Spin conditions in density-matrix bounds: HOCl⁺, (9e, 7o)

The model geometry is Cs, with these bond lengths in Å: Cl–O 1.58; O–H 1.00. Angle: H–O–Cl 110°. H is the Coulomb Hamiltonian of 9 electrons in the 7 natural orbitals of a ²A″ CASSCF/cc-pVDZ solution, with 8 inner orbitals (7 a′, 1 a″) kept full. This finite model is defined by its integrals in double precision, and its lower bounds say nothing about the continuum.

Orbitals (Cs labels; main atomic weights):
1 (a′): on O; O 2s 76%, O 2p 13%
2 (a′): σ(O–H); O 2p 69%, H 1s 24%
3 (a″): π(Cl–O); O 2p 53%, Cl 3p 46%
4 (a′): σ(Cl–O); O 2p 58%, Cl 3p 38%
5 (a″): π*(Cl–O); Cl 3p 54%, O 2p 46%
6 (a′): σ*(Cl–O); Cl 3p 51%, O 2p 32%
7 (a′): σ*(O–H); H 1s 60%, O 2p 18%, non-valence 15%

The determinant Φ with occupations |2222100⟩ and unpaired spins up lies at −534.4749 hartree. E is H's lowest doublet eigenvalue, in millihartree (mEh) from there, and −E will be called the correlation energy. How much does each way of imposing the spin tighten the lower bound, and can the bounds order the doublet and the quartet of this H?

Energy bounds are rounded outwards (lower ones down, upper ones up). The gaps and percentages that follow come from the printed numbers.

⟨H⟩ is linear in the one- and two-electron density matrices (the moments), so its minimum under conditions that every state obeys is a lower bound, here certified in interval arithmetic. The minimizing moments are called the optimum. With annihilators a, occupations n = a†a and their total N, ⟨B†B⟩ ≥ 0 for any linear combination B of monomials aa (D), a†a† (Q) or a†a (G). For aaa (T1) or a†aa (T2), the three-electron terms cancel in ⟨B†B + BB†⟩ ≥ 0. T2′ is ⟨B†B + CC†⟩ ≥ 0, where C is of type a†aa and B adds single annihilators to it.

Full CI (240 ²A″ functions) gives a state Ψ with the leading weights |2222100⟩ 0.947, |2211210⟩ 0.025, |2220120⟩ 0.011, |2022102⟩ 0.0078, |2121111⟩ 0.0037, |2112201⟩ 0.0021 and occupations 1.998, 1.976, 1.970, 1.948, 1.028, 0.055, 0.024. Ψ proves E ≤ −93.875 and is numerically exact, so a lower bound's gap to that is its own slack. The lowest quartet (⁴A′, led by |2212110⟩ 0.980, |2012112⟩ 0.0088) is at most 274.046 and the lowest sextet (⁶A′, led by |2112111⟩ 0.717, |1212111⟩ 0.165) is at most 982.2.

With only ⟨X(N − 9)⟩ = 0, for X = 1 or a†a, every spin is admitted. ⟨X(S_z − 1/2)⟩ = 0 admits every S ≥ 1/2. ⟨S²⟩ = 3/4 can also be put on spin-averaged moments. One can also fix ⟨S²⟩ together with any S_z of the doublet. In the top component, S_z = 1/2, which is Ψ's and has 5 ↑ and 4 ↓ electrons, ⟨S₋S₊⟩ = 3/4 − 1/2×3/2 = 0, so ⟨XS₊⟩ = 0 as well.

Lower bounds on E, with gaps over the correlation energy (– was not run):
imposed | moments | DQG | DQG+T1 | DQG+T1+T2′ | seconds | ⟨S²⟩ at DQG
no spin | 365 | −104.08 (11%) | −100.26 (6.8%) | −94.726 (0.91%) | 0.09/0.2/1.4 | 0.74
S², averaged | 365 | −103.96 (11%) | −99.75 (6.3%) | −94.726 (0.91%) | 0.1/0.2/1.4 | 0.75
S_z = 1/2 alone | 923 | −99.82 (6.3%) | −97.45 (3.8%) | – | 0.5/1.0 | 0.75
S², S_z = 1/2, S₊ | 923 | −99.69 (6.2%) | −97.40 (3.8%) | −94.230 (0.38%) | 0.5/0.9/7.4 | 0.75

The top component closes 42% of the averaged DQG gap. In a true doublet, the projection theorem gives that component's n↑, n↓ = n/2 ± 2/3 ⟨s·S⟩ for an orbital with occupation n and spin s. At the DQG optima (uncertified):
orbital | n↑, n↓ in Ψ | top component | averaged n | averaged ⟨s·S⟩ | implied n↑, n↓
1 | 0.999, 0.999 | 0.998, 0.998 | 1.994 | 0.000 | 0.997, 0.997
2 | 0.988, 0.988 | 0.987, 0.987 | 1.970 | 0.005 | 0.988, 0.982
3 | 0.999, 0.972 | 0.998, 0.968 | 1.967 | 0.019 | 0.996, 0.971
4 | 0.972, 0.976 | 0.969, 0.973 | 1.940 | 0.003 | 0.972, 0.968
5 | 0.999, 0.029 | 0.999, 0.035 | 1.039 | 0.726 | 1.004, 0.036
6 | 0.030, 0.025 | 0.035, 0.027 | 0.063 | −0.001 | 0.031, 0.032
7 | 0.013, 0.012 | 0.014, 0.013 | 0.027 | −0.001 | 0.013, 0.014
No doublet has n₅↑ = 1.004.

Even in the top component, the DQG optimum violates T1, for example on orbitals 2 [σ(O–H)], 4 [σ(Cl–O)], 6 [σ*(Cl–O)] and 7 [σ*(O–H)]. Take B₁ = a₆↓a₂↓a₂↑ and B₂ = a₇↓a₄↓a₂↑ (braces are anticommutators).
rounded mean of | Ψ | DQG
{B₁†, B₁} = n₂↑n₂↓n₆↓ + (1−n₂↑)(1−n₂↓)(1−n₆↓) = 1 − n₂↑ − n₂↓ − n₆↓ + n₂↑n₂↓ + n₂↑n₆↓ + n₂↓n₆↓ | 0.0300 | 0.0310
{B₂†, B₂} = n₂↑n₄↓n₇↓ + (1−n₂↑)(1−n₄↓)(1−n₇↓) | 0.0037 | 0.0018
{B₁†, B₂} = [n₂↑ + (1−n₂↑)]a†₂↓a†₆↓a₇↓a₄↓ = a†₂↓a†₆↓a₇↓a₄↓ | −0.0094 | −0.0105
In the last column the cross term's size exceeds the Cauchy–Schwarz limit √(0.0310×0.0018) = 0.0075. For B = B₁ + 3B₂, ⟨B†B + BB†⟩ = 0.0310 + 9×0.0018 − 6×0.0105 = −0.0158, against 0.0069 in Ψ. Alone, this 2×2 block gains next to nothing.

There too, the DQG optimum violates T2, for example on orbitals 2 [σ(O–H)], 4 [σ(Cl–O)], 6 [σ*(Cl–O)] and 7 [σ*(O–H)]. Take B₁ = a†₄↓a₇↑a₂↑ and B₂ = a†₇↓a₇↑a₆↑.
rounded mean of | Ψ | DQG
{B₁†, B₁} = n₂↑(1−n₄↓)n₇↑ + (1−n₂↑)n₄↓(1−n₇↑) = n₄↓ − n₂↑n₄↓ + n₂↑n₇↑ − n₄↓n₇↑ | 0.0002 | 0.0010
{B₂†, B₂} = n₆↑n₇↑(1−n₇↓) + (1−n₆↑)(1−n₇↑)n₇↓ | 0.0021 | 0.0004
{B₁†, B₂} = [n₇↑ + (1−n₇↑)]a†₂↑a†₇↓a₆↑a₄↓ = a†₂↑a†₇↓a₆↑a₄↓ | 0.0004 | 0.0021
In the last column the cross term's size exceeds the Cauchy–Schwarz limit √(0.0010×0.0004) = 0.0006. For B = B₁ − B₂, ⟨B†B + BB†⟩ = 0.0010 + 0.0004 − 2×0.0021 = −0.0028, against 0.0015 in Ψ. Alone, this 2×2 block gives E ≥ −99.67, closing 0.3% of the gap.

With averaged moments, the DQG optimum violates T1, for example on orbitals 2 [σ(O–H)], 4 [σ(Cl–O)] and 7 [σ*(O–H)]. For B = a₇↑a₄↓a₂↑, {B†, B} = n₂↑n₄↓n₇↑ + (1−n₂↑)(1−n₄↓)(1−n₇↑) = 1 − n₂↑ − n₄↓ − n₇↑ + n₂↑n₄↓ + n₂↑n₇↑ + n₄↓n₇↑ has the mean 0.001 in the averaged Ψ, but −0.002 in that optimum.

The quartet is bounded with averaged moments and ⟨S²⟩ = 15/4. With the top component's bounds and the two trial energies, that encloses its height above the doublet.
conditions | quartet ≥ | at least | at most
DQG | 251.4 | 251.4 − (−93.875) = 345.275 | 274.046 − (−99.69) = 373.736
DQG+T1 | 265.66 | 265.66 − (−93.875) = 359.535 | 274.046 − (−97.40) = 371.446
DQG+T1+T2′ | 270.83 | 270.83 − (−93.875) = 364.705 | 274.046 − (−94.230) = 368.276
DQG proves that the doublet is the lower of the two in these orbitals, and the last rung pins the splitting to a width of 3.571, or 0.97% of the trial energies' difference.